Casimir bounds for V₁₂ as a 12-site fragment of the face-centred cubic lattice

Sites 1, 2, 3, 6 are V³⁺ (s = 1); sites 4, 5, 7…12 are V⁴⁺ (s = 1/2). H = Σ J Sᵢ·Sⱼ over 27 bonds (model values, cm⁻¹):
J = 60 on 4–7, 4–9, 5–8, 5–9, 7–9, 7–10, 7–12, 8–9, 8–11, 8–12, 9–12, 10–12, 11–12
J = 40 on 3–4, 3–5, 3–7, 3–8, 3–9, 6–7, 6–8, 6–10, 6–11, 6–12
J = −10 on 1–2, 1–3, 2–6, 3–6
Bound E₀, the lowest of its 20,736 energies, by splitting H into solvable pieces.

Bounds are rounded outwards (lower ones down, upper ones up). Gaps, the slack and its shares come from the printed numbers.

If H is a sum of pieces, E₀ is at least the sum of their lowest eigenvalues. S(A) sums the spins on the sites A, so S(A)² = Σ s(s+1) + 2Σ Sᵢ·Sⱼ. Two such spins of sizes a and b, coupled to c (written a ⊗ b → c), have S(A)·S(B) = [c(c+1) − a(a+1) − b(b+1)]/2. Images are under the 4 symmetries generated by (4 5)(7 8)(10 11) and (1 2)(3 6)(4 10)(5 11)(9 12).

Minimizing each bond, E₀ ≥ −4×10×1×1 − 10×40×(1/2)×(1 + 1) − 13×60×(1/2)×(1/2 + 1) = −1025. That would need S₇·S(3,4,6,9,10,12) = −2×1 − 4×0.75 = −5, below its minimum −2.5.

A star is a site with some of its neighbours. A linear program shares the couplings among stars:
  30 S₇·S(3,4,6,9,10,12) ≥ −30×(1/2)×(4 + 1) = −75; likewise S₈·S(3,5,6,9,11,12)
  30 S₉·S(3,4,5,7,8,12) ≥ −30×(1/2)×(7/2 + 1) = −67.5; likewise S₁₂·S(6…11)
  10 S₃·S(4,5,7,8,9) ≥ −10×1×(5/2 + 1) = −35; likewise S₆·S(7,8,10,11,12)
  30 S₄·S(3,7,9) ≥ −30×(1/2)×(2 + 1) = −45; likewise S₅·S(3,8,9), S₁₀·S(6,7,12) and S₁₁·S(6,8,12)
  −10 S₁·S₂ ≥ −10×1×1 = −10
  −10 S₁·S₃ ≥ −10×1×1 = −10; likewise S₂·S₆
  −10 S₃·S₆ ≥ −10×1×1 = −10
Pairs in several pieces get their full J: 30 + 10 = 40 on 3–4, 3–7, 3–9; 2×30 = 60 on 4–7, 4–9, 7–9, 9–12 (and pairs equivalent by symmetry). So E₀ ≥ −2×75 − 2×67.5 − 2×35 − 4×45 − 10 − 2×10 − 10 = −575. No weights do better: ⟨Sᵢ·Sⱼ⟩ = 1 on 1–2, 1–3, 3–6; −0.875 on 3–4; −0.625 on 3–7; −0.5 on 3–9; −0.375 on 4–7; −0.25 on 4–9, 7–9; −0.75 on 9–12 (and images) obeys all such inequalities at this energy. But it makes S(3,4,7,9)² = 4.25 + 2×(−0.875 − 0.625 − 0.5 − 0.375 − 2×0.25) = −1.5, below its minimum 0.75.

Adding triangles and tetrahedra:
  5 S₃·S(4,5,7,8) ≥ −5×1×(2 + 1) = −15; likewise S₆·S(7,8,10,11)
  10 S(3,4,7,9)² ≥ 10×(1/2)×(3/2) = 7.5; likewise S(3,5,8,9)², S(6,7,10,12)² and S(6,8,11,12)²
  15 S₉·S(4,5,12) ≥ −15×(1/2)×(3/2 + 1) = −18.75; likewise S₁₂·S(9,10,11)
  7.5 S(3,4,7)² ≥ 0; likewise S(3,5,8)², S(6,7,10)² and S(6,8,11)²
  12.5 S(4,7,9)² ≥ 12.5×(1/2)×(3/2) = 9.375; likewise S(5,8,9)², S(7,10,12)² and S(8,11,12)²
  7.5 S(7,9,12)² ≥ 7.5×(1/2)×(3/2) = 5.625; likewise S(8,9,12)²
  −10 S₁·S₂ ≥ −10×1×1 = −10
  −10 S₁·S₃ ≥ −10×1×1 = −10; likewise S₂·S₆
  −10 S₃·S₆ ≥ −10×1×1 = −10
Pairs in several pieces get their full J: 20 + 15 + 5 = 40 on 3–4, 3–7; 2×20 = 40 on 3–9; 25 + 20 + 15 = 60 on 4–7, 4–9, 7–9; 4×15 = 60 on 9–12 (and pairs equivalent by symmetry). Subtract the squares' s(s+1) terms, 70×2 + 375×0.75 = 421.25. So E₀ ≥ −2×15 + 4×7.5 − 2×18.75 + 4×9.375 + 2×5.625 − 10 − 2×10 − 10 − 421.25 = −450. Bicliques such as S(3,9)·S(4,5,7,8) gain nothing.

Any state's mean energy bounds E₀ from above. A collinear state with 4, 5, 7, 8, 10, 11 down frustrates 3–9, 4–7, 5–8, 6–12, 7–10, 8–11, 9–12 and gives −8×20 − 8×15 − 4×10 + 5×15 + 2×20 = −205. In a coupled state Sᵢ acts as gᵢS(A) (projection theorem), with g = 1 at first. Joining A to B adds the energy K times the product S(A)·S(B), where K = Σ J gᵢgⱼ over the bonds between them:
  Align S(1,2) to 2: g = 1/2, inner bonds −10×1 = −10.
  Align S(3,9) to 3/2: g = 1/3 for s = 1/2 and 2/3 for s = 1, inner bonds 40×0.5 = 20.
  Align S(4,5) to 1: g = 1/2.
  Align S(6,12) to 3/2: g = 1/3 for s = 1/2 and 2/3 for s = 1, inner bonds 40×0.5 = 20.
  Align S(7,8) to 1: g = 1/2.
  Align S(10,11) to 1: g = 1/2.
  S(6,12) with S(10,11), 3/2 ⊗ 1 → 1/2: product (0.75 − 3.75 − 2)/2 = −2.5, K = 2×40×(1/2)×(2/3) + 2×60×(1/3)×(1/2) = 140/3, energy −350/3; g scales by (3.75 − 2.5)/0.75 = 5/3 and −2/3.
  S(6,10,11,12) with S(7,8), 1/2 ⊗ 1 → 1/2: product (0.75 − 0.75 − 2)/2 = −1, K = 2×40×(1/2)×(10/9) + 2×60×(−1/3)×(1/2) + 2×60×(1/2)×(5/9) = 520/9, energy −520/9; g scales by (0.75 − 1)/0.75 = −1/3 and 4/3.
  S(4,5) with S(6,7,8,10,11,12), 1 ⊗ 1/2 → 3/2: product (3.75 − 2 − 0.75)/2 = 0.5, K = 2×60×(1/2)×(2/3) = 40, energy 20; g scales by (2 + 0.5)/3.75 = 2/3 and 1/3.
  S(3,9) with S(4…8,10,11,12), 3/2 ⊗ 3/2 → 0: product (0 − 3.75 − 3.75)/2 = −3.75, K = 2×40×(1/3)×(2/3) − 10×(−10/81)×(2/3) + 2×40×(2/9)×(2/3) + 2×60×(1/3)×(1/3) + 2×60×(2/9)×(1/3) + 60×(−5/81)×(1/3) = 12500/243, energy −15625/81.
So E₀ ≤ −10 + 3×20 − 350/3 − 520/9 − 15625/81 = −25705/81, with S = 2 carried by S(1,2).

method | certified E₀ | relative gap to −331.51
27 bonds | ≥ −1025.00 | 209%
+ 486 stars | ≥ −575.00 | 73%
+ 24 triangles and tetrahedra | ≥ −450.00 | 36%
+ 75 bicliques | ≥ −450.00 | 36%
+ mixtures of S(A)², S(B)², S(A)·S(B) on pairs, ≤ 6 connected sites, stars or bicliques (0.2 s) | ≥ −366.32 | 11%
SDP, ⟨O†O⟩ ≥ 0 for O linear in the spins (24 moments, <0.1 s) | ≥ −538.23 | 62%
SDP, O quadratic (512 moments, 0.3 s) | ≥ −337.50 | 1.8%
collinear | ≤ −205.00 | 38%
coupled | ≤ −317.34 | 4.3%
diagonalization (blocks ≤ 1006, 0.8 s) | −331.52 to −331.51 | 0

Uncertified ⟨Sᵢ·Sⱼ⟩, averaged over images, in the ground state (coupled state in brackets): 0.991 (1.000) on 1–2, 0.608 (0.000) on 1–3, −0.714 (−0.833) on 3–4, 0.740 (0.309) on 3–6, −0.654 (−0.556) on 3–7, 0.430 (0.500) on 3–9, 0.188 (0.167) on 4–7, −0.449 (−0.417) on 4–9, −0.219 (−0.278) on 7–9, −0.040 (0.077) on 9–12. The last split's slack, −331.51 + 450 = 118.49, divides among its pieces by how far their means in that state (from unrounded correlations) exceed their minima:
piece | mean | minimum | share with images
7.5 S(3,4,7)² | 8.6 | 0 | 29%
12.5 S(4,7,9)² | 16.1 | 9.375 | 23%
10 S(3,4,7,9)² | 14.1 | 7.5 | 22%
15 S₉·S(4,5,12) | −14.1 | −18.75 | 8%
7.5 S(7,9,12)² | 9.7 | 5.625 | 7%
−10 S₁·S₃ | −6.1 | −10 | 7%
5 S₃·S(4,5,7,8) | −13.7 | −15 | 2%
−10 S₃·S₆ | −7.4 | −10 | 2%
−10 S₁·S₂ | −9.91 | −10 | <0.5%

Diagonalization finds S = 2 for the ground state. It puts other total spins, led by 1, above −308.81, so at least 22.7 cm⁻¹ higher.